The spatial extent of HPN from density matrices under an energy cap

HPN lies in the yz plane, with z pointing from P to N and H on the +y side. It has P–H = 1.46 Å, P–N = 1.57 Å and ∠HPN = 100°. Ĥ is the Coulomb Hamiltonian of 9 electrons (14 more are frozen) in 8 orbitals: 7a′² 8a′² 9a′² 2a″² 10a′¹ of Hartree–Fock (ROHF) in cc-pVDZ, and the 3 virtual combinations closest to the STO-3G space. Its rounded integrals define a finite-basis problem, not the continuum one. Energies are in mEh, with totals counted from E(ROHF) = −395.684 Eh. The spin-averaged Fock levels are 7a′ −733 (51% on P), 8a′ −526 (50% on N), 9a′ −451 (69% on P), 2a″ −430 (57% on N), 10a′ −174 (93% on N), 3a″ 145 (57% on P), 11a′ 400 (59% on P) and 12a′ 542 (61% on P). Percentages are uncertified weights of orbitals on atoms and, below, of vectors in excitations i → a of the ROHF determinant (only the largest are listed).

ψ is the lowest of 1204 ²A′ states (in Cs), and A is the spatial extent, Σr² over the 9 active electrons, about the centre of nuclear charge (in a₀²). Operators are projected on these states. Enclose ⟨A⟩ in ψ by semidefinite programs over the 616 elements of the spin-averaged one- and two-electron density matrices, given the electron number N, the spin S and an upper bound U on the energy. Only the mean of S² is imposed, which is weaker than working in the state of largest S_z. Bounds are rounded outwards. Widths are taken from the printed bounds; other table entries, intermediate steps and diagnostics use unrounded values.

The one-electron matrix of A has the rounded eigenvalues 3.35, 4.88, 5.38, 6.69, 6.76, 7.56, 8.82, 11.48. Filling the unrounded ones from either end with 5 up spins and 4 down spins gives A₋ = 47.3 ≤ A ≤ A₊ = 76. Shell by shell, ROHF gives 2×7.505 (7a′) + 2×8.236 (8a′) + 2×7.832 (9a′) + 2×6.428 (2a″) + 7.096 (10a′) ≈ 67.10. Every state has ⟨O†O⟩ ≥ 0 for O ~ aa (D), a†a† (Q) and a†a (G), and ⟨O†O + OO†⟩ ≥ 0 for aaa (T1). For O ~ a†a that keep its spin and spatial symmetry, the eigenstate ψ also obeys 16 Brillouin equations ⟨[Ĥ, O]⟩ = 0 (B) and, being the lowest, stability, ⟨[O†, [Ĥ, O]]⟩ ≥ 0 (St). So ⟨A⟩ lies between the extremes of A over all density matrices that pass these tests and have ⟨Ĥ⟩ ≤ U; no gap is needed. With U = −83.51, from full CI, verified dual solutions give these intervals, whose widths are in units of 0.512, the distance from ROHF's 67.097 to the uncertified true 66.585:
conditions | largest block | seconds | energy ≥ | ⟨A⟩ | width
D and occupations ≤ 2 | 24 | 0.43 | −3911 | [47.3, 76.0] | 56
DQ | 24 | 0.51 | −821 | [55.5, 72.3] | 33
DQG | 40 | 1.5 | −108 | [64.5, 68.3] | 7.4
DQG + B | 40 | 1.5 | −108 | [65.7, 67.1] | 2.7
DQG + T1 | 94 | 6.7 | −95 | [65.1, 67.8] | 5.3
DQG + T1 + B | 94 | 6.6 | −95 | [66.03, 66.89] | 1.7

B removes 63% of the DQG width. It cannot raise the energy bound, since the relaxed set is closed under orbital rotations. T1 takes the distance from that bound to U from 24.49 to 11.49, for which a square-root law predicts a width of 3.8×√(11.49/24.49) ≈ 2.6; it is 2.7. Keeping occupations between 0 and 2, DQG + B gives [65.6, 67.1] without D, [65.0, 67.3] without Q and [57.4, 69.0] without G.

On states of this N and S, with the squares O†O sorted by O's spin, the DQG certificates read, with rounded multipliers, A − 64.5 ⪰ 0.0396(U − Ĥ) + squares, whose mean in ψ includes 48% from singlet G, 20% from triplet G and 18% from singlet Q; and 68.3 − A ⪰ 0.0382(U − Ĥ) + squares, whose mean in ψ includes 48% from singlet G, 24% from triplet G and 19% from singlet Q. DQG's extreme one-electron density matrices (uncertified) differ most in:
element | of A | at the minimum | in ψ | at the maximum
8a′–11a′ | 2.16 | −0.116 | −0.001 | 0.123
9a′–10a′ | 0.73 | −0.233 | −0.097 | −0.006
7a′–12a′ | 2.31 | −0.139 | −0.023 | 0.075
9a′–11a′ | 1.33 | −0.063 | 0.009 | 0.085
The minimum has |⟨[Ĥ, O]⟩| = 240 for the rotation of 7a′ into 12a′, and a violated doublet T1 condition, led by a(8a′) a(8a′) a(11a′). The maximum has |⟨[Ĥ, O]⟩| = 230 for the rotation of 7a′ into 12a′, and a violated doublet T1 condition, led by a(2a″) a(2a″) a(3a″).

Looser caps give these intervals, beside the extremes over genuine states under the same cap:
cap U | all ²A′ states (uncertified) | DQG | DQG + B | DQG + B + St
none | – | [47.3, 76.0] | [51.7, 70.8] | [57.2, 69.3]
0 (ROHF) | [63.0, 70.0] | [62.4, 70.3] | [64.6, 67.6] | [64.6, 67.6]
−78.3 (CISD) | [65.7, 67.5] | [64.3, 68.5] | [65.6, 67.1] | [65.6, 67.1]
−83.51 (full CI) | [66.546, 66.625] | [64.5, 68.3] | [65.7, 67.1] | [65.7, 67.1]

Under the ROHF cap, DQG + B gives a narrower interval than perfect knowledge of which density matrices belong to states would. With no cap, B and St leave 42% of DQG's interval, and B alone 67%. The ROHF value, 67.097, is first excluded by DQG + T1 + B, and that proves that correlation in this space lowers ⟨A⟩ by 0.20 to 1.07 a₀².